The magnetization curve of the spin-3/2 Heisenberg chain with single-ion anisotropy

Each site n ∈ ℤ has a spin Sₙ of length 3/2 (ħ = 1), and

H = H₀ − h Sᶻ_total, with H₀ = Σₙ [Sₙ·Sₙ₊₁ + (Sᶻₙ)²].

Bound M, the ground state's Sᶻ per site, for h ≥ 0.

Bounds on energies, M and h are rounded outwards (lower ones down, upper ones up). Widths come from the printed bounds.

Let e(h) be the ground-state energy per site. At h = 4.5, the translates of

K = 0.2 S₁·S₂ + 0.6 S₂·S₃ + 0.2 S₃·S₄ + 0.5 (Sᶻ₂)² + 0.5 (Sᶻ₃)² − 0.3 Sᶻ₁ − 1.95 Sᶻ₂ − 1.95 Sᶻ₃ − 0.3 Sᶻ₄

add up to H. The lowest sectors of K begin at −3.663 for total Sᶻ = 1 (40 states), −3.797 for 2 (31), −3.85603 for 3 (20) and −3.810 for 4 (10). So e(4.5) ≥ −3.857.

Below, L ≤ e comes in the same way from clusters of up to six spins, with optimized weights. These are separate certificates, which are not printed, and L(4.5) = −3.778 improves on the bound from K. A matrix-product state with ⟨H₀⟩ ≤ ε and magnetization m (both rounded safely) gives e ≤ U = ε − hm, rounded up. Reversing all spins shows that M ≥ 0 for h > 0. A ground state at h is a trial state at h′, so (h′ − h)M ≤ U(h) − L(h′), and the best h′ on each side gives the last column. A cluster certificate proves M = 1.5 for h > 8.001.

h | ε | m | U | L | proved M
0 | −2.0305 | 0 | −2.0305 | −2.087 | within ±0.14
0.75 | −1.9833 | 0.1256 | −2.0775 | −2.131 | 0 to 0.26
1.5 | −1.8416 | 0.2515 | −2.2188 | −2.27 | 0.11 to 0.39
2.25 | −1.6044 | 0.378 | −2.4549 | −2.506 | 0.24 to 0.52
3 | −1.2708 | 0.5051 | −2.7861 | −2.839 | 0.37 to 0.64
3.75 | −0.8395 | 0.6329 | −3.2128 | −3.261 | 0.49 to 0.76
4.5 | −0.3073 | 0.7619 | −3.7358 | −3.778 | 0.63 to 0.88
5.25 | 0.3305 | 0.8927 | −4.3561 | −4.395 | 0.77 to 1.02
6 | 1.0745 | 1.0249 | −5.0749 | −5.114 | 0.90 to 1.14
6.75 | 1.9214 | 1.1578 | −5.8937 | −5.928 | 1.03 to 1.26
7.5 | 2.9508 | 1.302 | −6.8142 | −6.834 | 1.18 to 1.42
8.25 | 4.5 | 1.5 | −7.875 | −7.875 | 1.5

The trial magnetization rises at every step of this grid until it saturates.

At h = 3.75, the rows 3 and 4.5 give (−2.839 + 3.2128)/0.75 ≤ M ≤ (−3.2128 + 3.778)/0.75. That interval depends on the cluster as follows. The row S₁…S₄ beats the −3.857 of K on the same cluster, because K has simple weights in place of the optimal ones.

cluster | L(3) | L(4.5) | M(3.75) | width, as a part of saturation | time
S₁S₂ | −3.45 | −4.2 | 0 to 1.32 | 88% | 0.03 s
S₁S₂S₃ | −3.00001 | −3.918 | 0.28 to 0.95 | 45% | 0.05 s
S₁…S₄ | −2.908 | −3.845 | 0.40 to 0.85 | 30% | 0.09 s
S₁…S₅ | −2.863 | −3.798 | 0.46 to 0.79 | 22% | 1 s
up to 6 spins | −2.839 | −3.778 | 0.49 to 0.76 | 18% | 2 s

The rounded table can't prove an exactly flat plateau, but it limits how wide one can be. A state of magnetization M has ⟨H₀⟩ ≥ L + hM for every row of the first table. To be a ground state it must lie at or below every trial energy, which is possible only between the fields listed here for chosen values of M.

M | ⟨H₀⟩ ≥ | lowest h | highest h
0 | −2.087 | 0 | (−1.9833 + 2.087)/0.1256 ≤ 0.83
1/2 | −1.339 | (−1.339 + 1.6044)/(0.5 − 0.378) ≥ 2.17 | (−0.8395 + 1.339)/(0.6329 − 0.5) ≤ 3.76
1 | 0.886 | (0.886 − 0.3305)/(1 − 0.8927) ≥ 5.17 | (1.9214 − 0.886)/(1.1578 − 1) ≤ 6.57